Building Bazley's bound for ¹Σ⁺, ³Σ⁺ and ³Π in two electrons on charges 3/2 and 1 at R = 3 bohr

Two electrons move in the continuum around fixed point charges: X(1) and X(2) are a distance R apart, where R = 3. In atomic units Ĥ = h₁ + h₂ + 1/r₁₂, with h = −∇²/2 − (3/2)/r_X(1) − 1/r_X(2). Energies omit the Coulomb energy among the centres, (3/2)/3 = 0.5. The point group is C∞v, of whose rotations about the z axis only multiples of 45° are used to sort the states. In each of the sectors ¹Σ⁺ (totally symmetric), ³Σ⁺ and ³Π (transforming like x), the levels are E₀ ≤ E₁ ≤ …, with each multiplet counted once. Which configurations carry the lower bound on E₀?

Bounds are rounded outwards (lower ones down, upper ones up). Gaps and percentages come from the printed numbers.

The states of h below −0.161 are counted by the eigenvalues above 1 of its Birman–Schwinger kernel. Expanding that in 1300 Sturmians, with a bound on the rest, shows that eigenvalue number 30 is at most 0.969, so there are only 29: 9×σ + 6×π + 3×δ + φ. Gaussian orbitals |i⟩ approximate those, and 2×σ + 2×π more, marked °, allow for correlation. Bounds on their residuals prove h ≥ Σ eᵢ|i⟩⟨i| − 0.161(1 − P), where P projects on all 35. These are the main ones used below, with their radius about the centre of charge, their mean inverse distance from each kind of centre (which shows where they sit) and their e:

orbital | √⟨r²⟩ | ⟨1/r_X(1)⟩ | ⟨1/r_X(2)⟩ | e
1σ | 1.60 | 1.47 | 0.36 | −1.4680
2σ | 2.24 | 0.43 | 1.03 | −0.9688
1π | 3.03 | 0.42 | 0.33 | −0.5716
3σ | 4.13 | 0.41 | 0.23 | −0.4871
4σ | 3.4 | 0.40 | 0.43 | −0.4333
5σ | 5.2 | 0.23 | 0.32 | −0.3718
2π | 4.4 | 0.28 | 0.30 | −0.3589
1δ | 5.1 | 0.23 | 0.22 | −0.3092
3π | 6.6 | 0.21 | 0.19 | −0.2821
6σ | 8.0 | 0.20 | 0.14 | −0.2484
4π | 7.3 | 0.17 | 0.17 | −0.2018
10σ° | 4.6 | 0.83 | 0.34 | −0.1014
11σ° | 4.1 | 1.13 | 0.59 | −0.0685
8π° | 5.2 | 0.60 | 0.32 | 0.0052

Without repulsion a configuration has its bare energy, the sum of its e. A state with an electron outside P is only known to lie above −1.4680 − 0.161 = −1.6290, a ceiling on every bound from these orbitals. Bazley's projection restores part of the repulsion: by Cauchy–Schwarz, 1/r₁₂ is at least the operator that is (Q r₁₂ Q)⁻¹ on a set Q of configurations and 0 elsewhere, so that replacement lowers every level. A bound is set either by an eigenvalue of the matrix inside Q or by something left outside. Q starts from the lowest configuration. Each later step adds the lowest one outside if that holds the bound down, and otherwise the one that gains most at that step. The first few give a certificate: with their bare energies D on a diagonal and a rounded matrix M ≥ Q r₁₂ Q, completing squares in D + M⁻¹ − x leaves as many negative ones as there are eigenvalues below x. That is done with the exact M⁻¹ and shown rounded, without terms under 0.0005, and rounding M and x can leave it a little below the table's row for the same configurations. The conclusions use each table's last row, and not these short certificates.

¹Σ⁺ has 11·12/2 (σ⊗σ) + 8·9/2 (π⊗π) + 3·4/2 (δ⊗δ) + 1·2/2 (φ⊗φ) = 109 configurations. From above, 256 correlated Gaussians give −2.2240, which leaves 0.7120 to recover from bare (1σ)².

added to Q | its bare energy | bound set by | E₀ ≥ | recovered
(1σ)² | −1.4680 − 1.4680 = −2.9360 | 1σ 2σ | −2.4368 | 70.1%
1σ 2σ | −1.4680 − 0.9688 = −2.4368 | Q's matrix | −2.2914 | 90.5%
1σ 3σ | −1.4680 − 0.4871 = −1.9551 | Q's matrix | −2.2835 | 91.6%
1σ 10σ° | −1.4680 − 0.1014 = −1.5694 | Q's matrix | −2.2796 | 92.2%
1σ 11σ° | −1.4680 − 0.0685 = −1.5365 | Q's matrix | −2.2755 | 92.8%
1σ 6σ | −1.4680 − 0.2484 = −1.7164 | Q's matrix | −2.2711 | 93.4%
(2σ)² | −0.9688 − 0.9688 = −1.9376 | Q's matrix | −2.2689 | 93.7%
all 109 |  | Q's matrix | −2.2494 | 96.4%

For the first three, with x = −2.285:

rows of M | rows of M⁻¹, to four decimals | diagonal of D + M⁻¹ − x
1.515  −0.385  −0.364 | 0.6980  0.0872  0.0655 | 0.0470
−0.385  2.927  0.206 | 0.0872  0.3539  −0.0114 | 0.2021
−0.364  0.206  3.604 | 0.0655  −0.0114  0.2847 | 0.6146

The quadratic form is about 0.615(v₃ + 0.107v₁ − 0.019v₂)² + 0.202(v₂ + 0.438v₁)² + 0.0013v₁². Outside Q nothing is below (2σ)² at −1.9376, so E₀ ≥ −2.285, against the table's −2.2835.

³Σ⁺ has 11·10/2 (σ⊗σ) + 8·7/2 (π⊗π) + 3·2/2 (δ⊗δ) = 86 configurations. From above, 256 correlated Gaussians give −2.1022, which leaves 0.3346 to recover from bare 1σ 2σ.

added to Q | its bare energy | bound set by | E₀ ≥ | recovered
1σ 2σ | −1.4680 − 0.9688 = −2.4368 | Q's matrix | −2.1242 | 93.4%
1σ 5σ | −1.4680 − 0.3718 = −1.8398 | Q's matrix | −2.1221 | 94.1%
2σ 4σ | −0.9688 − 0.4333 = −1.4021 | Q's matrix | −2.1201 | 94.7%
2σ 3σ | −0.9688 − 0.4871 = −1.4559 | Q's matrix | −2.1183 | 95.2%
2σ 10σ° | −0.9688 − 0.1014 = −1.0702 | Q's matrix | −2.1162 | 95.8%
1σ 4σ | −1.4680 − 0.4333 = −1.9013 | Q's matrix | −2.1146 | 96.3%
2σ 6σ | −0.9688 − 0.2484 = −1.2172 | Q's matrix | −2.1136 | 96.6%
all 86 |  | Q's matrix | −2.1085 | 98.1%

For the first three, with x = −2.122:

rows of M | rows of M⁻¹, to four decimals | diagonal of D + M⁻¹ − x
3.21  −0.44  −0.33 | 0.3176  0.0246  0.0263 | 0.0028
−0.44  5.53  0.14 | 0.0246  0.1829  −0.0045 | 0.4651
−0.33  0.14  3.86 | 0.0263  −0.0045  0.2615 | 0.9814

The quadratic form is about 0.981(v₃ + 0.027v₁ − 0.005v₂)² + 0.465(v₂ + 0.053v₁)² + 0.0008v₁². Outside Q nothing is below 1σ 3σ at −1.9551, so E₀ ≥ −2.122, against the table's −2.1201.

³Π has 11·8 (σ⊗π) + 8·3 (π⊗δ) + 3·1 (δ⊗φ) = 115 configurations. From above, 256 correlated Gaussians give −1.7187, which leaves 0.3209 to recover from bare 1σ 1π.

added to Q | its bare energy | bound set by | E₀ ≥ | recovered
1σ 1π | −1.4680 − 0.5716 = −2.0396 | 1σ 2π | −1.8269 | 66.3%
1σ 2π | −1.4680 − 0.3589 = −1.8269 | 1σ 3π | −1.7501 | 90.2%
1σ 3π | −1.4680 − 0.2821 = −1.7501 | Q's matrix | −1.7314 | 96.0%
1π 3σ | −0.5716 − 0.4871 = −1.0587 | Q's matrix | −1.7295 | 96.6%
1σ 8π° | −1.4680 + 0.0052 = −1.4628 | Q's matrix | −1.7286 | 96.9%
2σ 2π | −0.9688 − 0.3589 = −1.3277 | Q's matrix | −1.7279 | 97.1%
1π 1δ | −0.5716 − 0.3092 = −0.8808 | Q's matrix | −1.7275 | 97.3%
all 115 |  | Q's matrix | −1.7223 | 98.9%

For the first four, with x = −1.732:

rows of M | rows of M⁻¹, to four decimals | diagonal of D + M⁻¹ − x
3.21  −0.46  −0.77  −0.38 | 0.3281  0.0311  0.0385  0.0241 | 0.0205
−0.46  4.51  0.28  0.00 | 0.0311  0.2253  −0.0063  0.0024 | 0.1304
−0.77  0.28  6.29  0.08 | 0.0385  −0.0063  0.1640  0.0003 | 0.1459
−0.38  0.00  0.08  5.05 | 0.0241  0.0024  0.0003  0.1998 | 0.8731

The quadratic form is about 0.873(v₄ + 0.028v₁ + 0.003v₂)² + 0.146(v₃ + 0.264v₁ − 0.043v₂)² + 0.130(v₂ + 0.251v₁)² + 0.0015v₁². Outside Q nothing is below 1σ 4π at −1.6698, so E₀ ≥ −1.732, against the table's −1.7295.

Taking out of the full Q every configuration with an orbital of one symmetry lowers the bounds by:

orbitals | ¹Σ⁺ | ³Σ⁺ | ³Π
σ | 0.6866 (to bare (1σ)²) | 0.3283 (to bare 1σ 2σ) | 0.3173 (to bare 1σ 1π)
π | 0.0114 | 0.0015 | 0.3173 (to bare 1σ 1π)
δ | under 0.0001 | under 0.0001 | 0.0013
φ | under 0.0001 | unused | under 0.0001

The full bounds took 19 s. In the vector that attains each (uncertified), the slack comes from the projected repulsion and from replacing h by e. Those two parts reach from the unrounded bound up to that vector's own true energy, and so need not add up to the gap to the Gaussians' upper bound. That gap is also given relative to the ionization energy (the ion's ground energy, from a separate trial function, less this level's upper bound: −1.468 + 2.224 = 0.756 for ¹Σ⁺, −1.468 + 2.102 = 0.634 for ³Σ⁺, −1.468 + 1.718 = 0.250 for ³Π).

sector | leading weights | true − projected repulsion | ⟨h₁ + h₂⟩ − bare | gap
¹Σ⁺ | (1σ)² 0.739, 1σ 2σ 0.226, 1σ 3σ 0.019 | 0.5639 − 0.5333 = 0.0306 | 0.0050 | 0.0254 (3.4%)
³Σ⁺ | 1σ 2σ 0.984, 1σ 4σ 0.0062, 1σ 5σ 0.0037 | 0.3241 − 0.3174 = 0.0067 | 0.0015 | 0.0063 (0.99%)
³Π | 1σ 1π 0.834, 1σ 3π 0.091, 1σ 2π 0.066 | 0.2749 − 0.2713 = 0.0036 | 0.0016 | 0.0036 (1.4%)